The transverse-field Ising model on a fan of 4 triangles, at Γ = 0.5

With Pauli matrices on 6 sites, H = C − Γ Σ Xᵢ and C = Σ J ZᵢZⱼ over 9 bonds:
J = 1 on 1–2, 1–6, 2–6, 4–5, 4–6, 5–6
J = −1 on 2–3, 3–4, 3–6
Bound the lowest energy E₀.

Bounds are rounded outwards (lower ones down, upper ones up), and the values g(b) are rounded down before they are summed. Errors come from the printed bounds.

C is least, −5, in 2 configurations, such as {1,5} down, which frustrates 2–6, 4–6. So −5 − 6×0.5 = −8 ≤ E₀ ≤ −5. Give each site half of its bonds' energy, of size at most ½Σ|J|. Xᵢ anticommutes with that, so E₀ ≥ −2×√(0.5² + 1²) − 3×√(0.5² + 1.5²) − √(0.5² + 2.5²) ≥ −9.529. That ignores frustration. Sharing out only 0.2C, and bounding the rest by C's minimum, E₀ ≥ −0.8×5 − 2×√(0.5² + 0.2²) − 3×√(0.5² + 0.3²) − √(0.5² + 0.5²) ≥ −7.534.

No off-diagonal element is positive, so E₀ ≥ min Hψ/ψ over configurations, for any ψ > 0 (Barta). Take ψ = r^(C/2) with r = 0.61. If flipping site i raises C by 2bᵢ, then Hψ/ψ = Σ g(bᵢ) with g(b) = −b/2 − 0.5×0.61ᵇ, which is at least −2.543 at b = 5, −1.614 at 3, −1.187 at 2, −0.805 at 1, −0.5 at 0, −0.32 at −1, −0.344 at −2, −0.703 at −3, −3.42 at −5. The worst configuration at each value of C:
C | configurations | down spins of the worst | Hψ/ψ
−5 | 2 | {1,5} | g(3) + 2g(2) + 3g(1) ≥ −6.403
−3 | 16 | {2,3,4} | 2g(3) + g(1) + 2g(0) + g(−1) ≥ −5.353
−1 | 20 | {1} | g(3) + g(2) + g(1) + 2g(−1) + g(−2) ≥ −4.59
1 | 10 | {1,3,5} | 2g(2) + 3g(−1) + g(−3) ≥ −4.037
3 | 10 | {2,3} | g(3) + g(0) + g(−1) + g(−2) + 2g(−3) ≥ −4.184
5 | 4 | {1,3} | g(2) + g(−1) + g(−2) + 3g(−3) ≥ −3.96
9 | 2 | {3} | 2g(−2) + 3g(−3) + g(−5) ≥ −6.217
So Barta's bound is E₀ ≥ −6.403.

The eigenvector certifies −5.57638 ≤ E₀ ≤ −5.57637. It has mean X ≈ 0.41, and weight ≈ 0.74 on the 2 minima of C. Optimized Barta and Rayleigh bounds, with sizes counted after symmetry, and errors from that upper end relative to the 0.57637 that it gains below −5:
  log ψ ∝ C (1 parameter): −6.395 (142%) and −5.328 (43%)
  a weight per bond (5 parameters): −5.890 (54%) and −5.474 (18%)
  + ZᵢZⱼ at distance 2 (9 parameters): −5.614 (6.5%) and −5.5679 (1.5%)
  + any function of each bᵢ (14 parameters): −5.592 (2.7%) and −5.5733 (0.53%)
Minimizing ⟨H⟩ subject only to ⟨O†O⟩ ≥ 0 needs no enumeration. It gives −5.844 (46%; 31 moments) with O spanned by 1 and single Paulis, −5.801 (39%; 56 moments) with bond ZZ too and −5.5780 (0.28%; 237 moments, 0.1 s) with all bond strings.

The two simple lower bounds at other fields, each retuned, with wC shared out among the sites and the rest bounded by C's minimum:
Γ | w | anticommutation ≥ | r | Barta ≥ | E₀ ≤
0.25 | 0.1 | −6.27 | 0.513 | −5.56 | −5.13
1 | 0.4 | −10.07 | 0.715 | −8.54 | −7.50
3 | 1 | −20.30 | 0.8643 | −19.20 | −18.62
10 | 1 | −60.75 | 0.953 | −60.41 | −60.21